Ground-state bootstrap of a loop of three Josephson junctions

Superconducting islands 1 and 2 and the ground, 0, are joined by the junctions 1–0, 1–2 (flux phase π) and 2–0 (two pairs at a time). A junction of the default area, 1, has capacitance C and Josephson energy 10, in units of e²/2C. H = 4nᵀc⁻¹n + V, where c is the capacitance matrix in units of C, nⱼ = −i ∂/∂φⱼ counts Cooper pairs, with no cut-off, and
  V = −10 cos φ₁ + 10 cos(φ₁ − φ₂) − 10 cos 2φ₂.
Bound the ground energy E₀ on both sides.

Bounds, including derived ones, are rounded outwards (lower ones down, upper ones up). Gaps and growth factors come from the printed numbers.

Here c = [2, −1; −1, 2], so the charging energy is (8n₁² + 8n₁n₂ + 8n₂²)/3. The ground state is invariant under (φ₁, φ₂) → (−φ₁, −φ₂). For an angle θ, write i[H, θ] = 2κm with [θ, m] = i, and V′ = i[m, V]. The stationarity of m sin tθ is the recursion 2κt⟨m cos tθ m⟩ = ⟨V′ sin tθ⟩ − ½κt³⟨cos tθ⟩. For instance, at t = 1:
  θ = φ₁: κ = 8/3, m = n₁ + 0.5n₂, V′ = 10 sin φ₁ − 5 sin(φ₁ − φ₂) + 10 sin 2φ₂
    ⟨m cos θ m⟩ = (30 − 8⟨cos φ₁⟩ − 15⟨cos φ₂⟩ − 30⟨cos 2φ₁⟩ + 15⟨cos(2φ₁ − φ₂)⟩ − 30⟨cos(φ₁ + 2φ₂)⟩ + 30⟨cos(φ₁ − 2φ₂)⟩)/32
  θ = φ₁ − φ₂: κ = 8/3, m = 0.5n₁ − 0.5n₂, V′ = 5 sin φ₁ − 10 sin(φ₁ − φ₂) − 10 sin 2φ₂
    ⟨m cos θ m⟩ = (−30 + 15⟨cos φ₂⟩ + 30⟨cos(φ₁ + φ₂)⟩ − 8⟨cos(φ₁ − φ₂)⟩ − 15⟨cos(2φ₁ − φ₂)⟩ + 30⟨cos(2φ₁ − 2φ₂)⟩ − 30⟨cos(φ₁ − 3φ₂)⟩)/32
  θ = 2φ₂: κ = 32/3, m = 0.25n₁ + 0.5n₂, V′ = 2.5 sin φ₁ + 2.5 sin(φ₁ − φ₂) + 10 sin 2φ₂
    ⟨m cos θ m⟩ = (60 − 15⟨cos(φ₁ + φ₂)⟩ − 64⟨cos 2φ₂⟩ − 15⟨cos(φ₁ + 2φ₂)⟩ + 15⟨cos(φ₁ − 2φ₂)⟩ + 15⟨cos(φ₁ − 3φ₂)⟩ − 60⟨cos 4φ₂⟩)/256

For a real periodic F, H is the local energy ε = (H exp F)/exp F plus a positive form in the operators ∂ⱼ − ∂ⱼF. Take
  F = 1.1 cos φ₁ − 1.1 cos(φ₁ − φ₂) + 0.5 cos 2φ₂
  ∂₁F = −1.1 sin φ₁ + 1.1 sin(φ₁ − φ₂)
  ∂₂F = −1.1 sin(φ₁ − φ₂) − sin 2φ₂
  ε = (−342 − 530 cos φ₁ + 121 cos φ₂ + 121 cos 2φ₁ + 110 cos(φ₁ + φ₂) + 530 cos(φ₁ − φ₂) − 350 cos 2φ₂ − 121 cos(2φ₁ − φ₂) + 110 cos(φ₁ + 2φ₂) − 110 cos(φ₁ − 2φ₂) + 121 cos(2φ₁ − 2φ₂) − 110 cos(φ₁ − 3φ₂) + 100 cos 4φ₂)/75
A sum of squares proves ε ≥ −19.9, so E₀ ≥ −19.9. With more harmonics,
  F = 1.37 cos φ₁ − 1.63 cos φ₂ − 0.09 cos 2φ₁ − 1.37 cos(φ₁ − φ₂) + 0.12 cos 2φ₂ − 0.02 cos(2φ₁ − φ₂) − 0.09 cos(2φ₁ − 2φ₂)
  ε = (−65343 − 65821 cos φ₁ − 6223 cos φ₂ + 12001 cos 2φ₁ − 21509 cos(φ₁ + φ₂) + 65821 cos(φ₁ − φ₂) − 39155 cos 2φ₂ − 4932 cos 3φ₁ + 2934 cos(2φ₁ + φ₂) − 25837 cos(2φ₁ − φ₂) + 3288 cos(φ₁ + 2φ₂) + 21509 cos(φ₁ − 2φ₂) − 7824 cos 3φ₂ + 324 cos 4φ₁ + 1644 cos(3φ₁ − φ₂) − 432 cos(2φ₁ + 2φ₂) + 12001 cos(2φ₁ − 2φ₂) − 3288 cos(φ₁ − 3φ₂) + 576 cos 4φ₂ + 108 cos(4φ₁ − φ₂) − 1644 cos(3φ₁ − 2φ₂) + 2934 cos(2φ₁ − 3φ₂) + 336 cos(4φ₁ − 2φ₂) + 4932 cos(3φ₁ − 3φ₂) − 432 cos(2φ₁ − 4φ₂) + 108 cos(4φ₁ − 3φ₂) + 324 cos(4φ₁ − 4φ₂))/7500
Now ε ≥ −18.85, so E₀ ≥ −18.85.

At level L, an operator O combines products of up to L of V's exponentials, and of up to L − 1 with one nⱼ. Every state has ⟨O†O⟩ ≥ 0, and the ground state is stationary and has ⟨O†[H, O]⟩ ≥ 0 too. The least and greatest ⟨H⟩ that they allow bound E₀, by exactly checked semidefinite duals. The gap is from the lower bound to the best trial energy, relative to the zero-point energy, E₀ − min V ≈ 11.4.

L | operators | lower, from ⟨O†O⟩ alone | lower | upper | gap | seconds
1 | 9 | −19.92 | −19.63 | none | 0.089 | 0.07
2 | 39 | −18.6236 | −18.6192 | −3.89 | 1.3×10⁻⁴ | 0.7
3 | 103 | −18.61818 | −18.617731 | −11.79 | 2.4×10⁻⁶ | 15

Trial states give E₀ ≤ −17.57 (a product state) and E₀ ≤ −18.617704 (all |nⱼ| ≤ 15). With constraints left out at level 2:

restriction | lower | distance from the best trial energy grows by
⟨O†[H, O]⟩ ≥ 0 only at level 1, stationarity kept | −18.6235 | ×3.9
no product of two exponentials | −18.671 | ×36
no new operator uses φ₁ | −18.667 | ×33
no new operator uses φ₁ − φ₂ | −18.667 | ×33
no new operator uses 2φ₂ | −18.6206 | ×1.9

The constraints bound other means too. The last two columns are uncertified.

mean of | certified at level 2, with ⟨H⟩ ≤ the trial energy | an optimum of ⟨O†O⟩ ≥ 0 at level 1 | product state
cos φ₁ | [0.86287, 0.86343] | 0.86 | 0.87
cos(φ₁ − φ₂) | [−0.86343, −0.86287] | −0.86 | −0.79
cos 2φ₂ | [0.65788, 0.65866] | 0.68 | 0.68
n₁² | [1.0361, 1.0389] | 0.89 | 0.88
n₁n₂ | [−0.5199, −0.5177] | −0.45 | 0 within 10⁻⁴
n₂² | [1.4398, 1.4443] | 1.08 | 1.27

O = sin φ₁ − sin(φ₁ − φ₂) has zero mean, ⟨O[H, O]⟩ ≤ 6.177 and ⟨O²⟩ ≥ 0.722, so E₁ − E₀ ≤ 8.556 (diagonalization gives 8.289). The harmonic approximation min V + ½Σω, with min V ≈ −30 and ω ≈ 8.94, 15.49, gives −17.785, which is provably too high.